Weighted clusters for the mixed-spin (1/2, 1) Heisenberg model on the pendant-spin prismatic pentagonal lattice, J = (1, 1, 1, 1, 1)

Spins 1/2 (A, B and D sites) and 1 (C sites) sit on the infinite prismatic pentagonal lattice with one extra site hanging from every site. Its 2D cell has six sites (A, B1, B2, C1, C2, D), and B2(−1,0) is B2 shifted by (−1,0) cells. Each cell's eight bonds form five symmetry classes:
class 1, J₁ = 1: B1–B2, B1–B2(−1,0) (making chains)
class 2, J₂ = 1: A–B1, A–B2(0,−1) (making three-site paths)
class 3, J₃ = 1: A–A(1,0) (making chains)
class 4, J₄ = 1: B1–C1, B2–C2 (to the pendant sites, making dimers)
class 5, J₅ = 1: A–D (to the pendant sites, making dimers)
H = Σ J Sᵢ·Sⱼ counts each bond once, with ħ = 1. Bound the ground-state energy per site, e.

Bounds are rounded outwards (lower ones down, upper ones up). Unless stated otherwise, gaps and percentages come from the printed numbers.

Let c₁, c₂, c₃, c₄, c₅ be the means of ⟨S·S⟩ over each class. Then e = (1/3)c₁ + (1/3)c₂ + (1/6)c₃ + (1/3)c₄ + (1/6)c₅. Adding angular momenta shows c₂ + c₄ ≥ −5/4 on a two-arm star (B1, A, C1), 2c₂ + c₅ ≥ −5/4 on a three-arm star (A, B1, D, B2(0,−1)), 2c₃ + c₅ ≥ −5/4 on a three-arm star (A, D, A(1,0), A(−1,0)) and 2c₁ + c₄ ≥ −3/2 on a three-arm star (B1, B2, B2(−1,0), C1). Multiplying by 1/6, 1/12, 1/12 and 1/6 and summing gives e ≥ −0.6667.

Any state bounds e from above. These repeat a unit along the given cell vectors, perhaps with commuting or disjoint gates on top, so that interval arithmetic can evaluate them on the infinite lattice.
optimized unit | repeated by | e ≤
24 unentangled spins | (2,0) (0,2) | −0.3678
24 spins with 32 commuting gates exp(−iθSᶻSᶻ), one a bond, in local axes | (2,0) (0,2) | −0.5133
two 12-site clusters | (2,0) (0,2) | −0.5222
two 12-site clusters joined by four 4-site gates | (2,0) (0,2) | −0.5367

For Anderson's cluster bound, spread one cell's total couplings, 2 for c₁, 2 for c₂, 1 for c₃, 2 for c₄ and 1 for c₅, over the matching terms in a cluster, to make an operator W. Averaged over its symmetry copies, ⟨W⟩ = 6e in the ground state, so e ≥ λ/6 for its lowest eigenvalue λ. The weights can be tuned, and other terms added with weights that cancel over equivalent places, since neither changes that average. These are five of 38 clusters tried with tuned weights, each the best trade-off of bound and simplicity in its size range, except III, picked as a weaker contrast:
I, B1 with its four neighbours and five further sites: B1, C1, A, D, B2, B2(−1,0), B1(1,0), B1(−1,0), A(1,0), A(−1,0)
II, a class-2 bond with six of its seven neighbours and four further sites: A, B1, C1, D, B2, B2(−1,0), A(1,0), A(−1,0), B1(1,0), B1(−1,0), D(1,0), D(−1,0)
III, a class-3 bond with six of its eight neighbours and four further sites: A, A(1,0), D, D(1,0), B1, B1(1,0), B2(0,−1), B2(1,−1), B2, B1(1,−1), C2, C1(1,−1)
IV, A with its five neighbours and seven further sites: A, D, B1, B2(0,−1), A(1,0), A(−1,0), C1, D(1,0), D(−1,0), B2, B2(−1,0), B1(1,0), B1(−1,0)
V, A with its five neighbours and eight further sites: A, D, B1, B2(0,−1), A(1,0), A(−1,0), C1, D(1,0), D(−1,0), B2, B2(−1,0), B1(1,0), B1(−1,0), C2(0,−1)

The table has certified lower bounds on e, with the number of free weights in brackets. The gap is from a row's best bound to the best trial state's energy, relative to that energy's magnitude, 0.5367.
cluster | sites | bonds by class | equal weights | tuned weights | added pair terms | added four-site terms | gap | seconds
I | 10 | 4+3+2+1+1 | −0.6886 | −0.5950 (2) | −0.5729 (5) | −0.5727 (11) | 6.7% | 0.4
II | 12 | 4+3+2+1+3 | −0.6623 | −0.5858 (3) | −0.5692 (10) | not run | 6.1% | 1
III | 12 | 4+4+1+2+2 | −0.6041 | none free | none free | none free | 13% | 0.3
IV | 13 | 4+4+2+1+3 | −0.6693 | −0.5850 (4) | −0.5661 (14) | not run | 5.5% | 3
V | 14 | 4+4+2+2+3 | −0.6540 | −0.5818 (5) | −0.5624 (20) | not run | 4.8% | 19
On V, tuned weights close 62% of the gap from −0.6540 and added pair terms 17%. The 10 sites of I beat the 12 of III by 0.0314.

Number the sites of IV from 1 to 13. Each row's terms share its weight evenly.
for | terms | equal weight | mean in a ground state of that W | tuned weight
c₁ | 3–10, 3–11 | 1 | −0.077 | 1.8
c₁ | 10–12, 11–13 | 1 | −0.653 | 0.2
c₂ | 1–3 | 0.5 | −0.117 | 1.51
c₂ | 1–4 | 0.5 | −0.514 | 0.16
c₂ | 5–12, 6–13 | 1 | −0.266 | 0.33
c₃ | 1–5, 1–6 | 1 | −0.221 | 1
c₄ | 3–7 | 2 | −0.984 | 2
c₅ | 1–2 | 1/3 | −0.335 | 0.7
c₅ | 5–8, 6–9 | 2/3 | −0.606 | 0.3
Equal weights let c₁ be −0.653 on 10–12 but −0.077 on the equivalent 3–10. Tuning gives these two terms the weights 0.10 and 0.90, and both means become −0.240 in a mixture of the tuned W's lowest states. For total Sᶻ = 0, 1, 2, 3, 4, W's lowest levels are −3.5105, −3.5099, −3.5008, −3.4489, −3.2213, and no other sector goes below the least of them. With these rounded weights, interval Cholesky factorization proves W ≥ −3.5105, so e ≥ −0.5851. The table's −0.5850 comes from a separate certificate, with the weights tuned to seven decimals.

That optimum still tells apart operators that the lattice makes equivalent. Added terms equalize the sets (a), (b) and (c) in turn, each the best of up to four tried, using four of the ten further free weights.
set | added terms | mean just before its turn | weight
(a) | S·S on 1–10, 1–11 | 0.159 | 0.18
(a) | S·S on 5–10, 6–11 | −0.086 | −0.18
(b) | S·S on 3–12, 3–13 | 0.065 | −0.31
(b) | S·S on 10–11 | 0.244 | 0.31
(c) | S·S on 1–12, 1–13 | −0.027 | −0.28
(c) | S·S on 3–5, 3–6 | 0.028 | 0.11
(c) | S·S on 4–5, 4–6 | 0.104 | 0.17
The nine earlier weights are now 2.02, −0.02, 1.65, 0.31, 0.04, 1, 2, 0.88, 0.12. With this rounding, W ≥ −3.4065, so e ≥ −0.5678, a gain of 0.0173. With unrounded weights, the three steps bring 56%, 26% and 17% of the gain (99% in all, owing to rounding). The table's −0.5661 comes from a separate certificate, with all 14 free weights tuned to seven decimals.

The best lower bound is the table's entry for V with added pair terms, whose certificate isn't printed. So −0.5624 ≤ e ≤ −0.5367, which is 0.1689 to 0.1946 below the unentangled state's −0.3678.
uncertified mean | optimum of cluster V | best trial state | difference × coefficient in e
c₁ | −0.2314 | −0.1953 | 0.0120
c₂ | −0.1784 | −0.1703 | 0.0027
c₃ | −0.2264 | −0.0753 | 0.0252
c₄ | −0.8851 | −0.8887 | −0.0012
c₅ | −0.5578 | −0.6367 | −0.0132
The last column adds up to 0.0255, which differs from cluster V's gap of 0.0257 owing to rounding.

Retuning cluster IV, without added terms, at other values of J₄ gives these bounds, beside some of its uncertified means:
J₄ | e ≥ | c₄
0.25 | −0.3897 | −0.61
0.5 | −0.4467 | −0.75
0.75 | −0.5133 | −0.84
1.25 | −0.6599 | −0.91
1.5 | −0.7366 | −0.93
2 | −0.8939 | −0.95
Used as a trial state at another J₄, the original ground state has energy e + ((1/3)c₄)(J₄ − 1), which can't be below that row's bound. Since e ≤ −0.5367, J₄ = 0.25 gives c₄ ≤ (−0.3897 + 0.5367)/(−0.25) ≤ −0.588.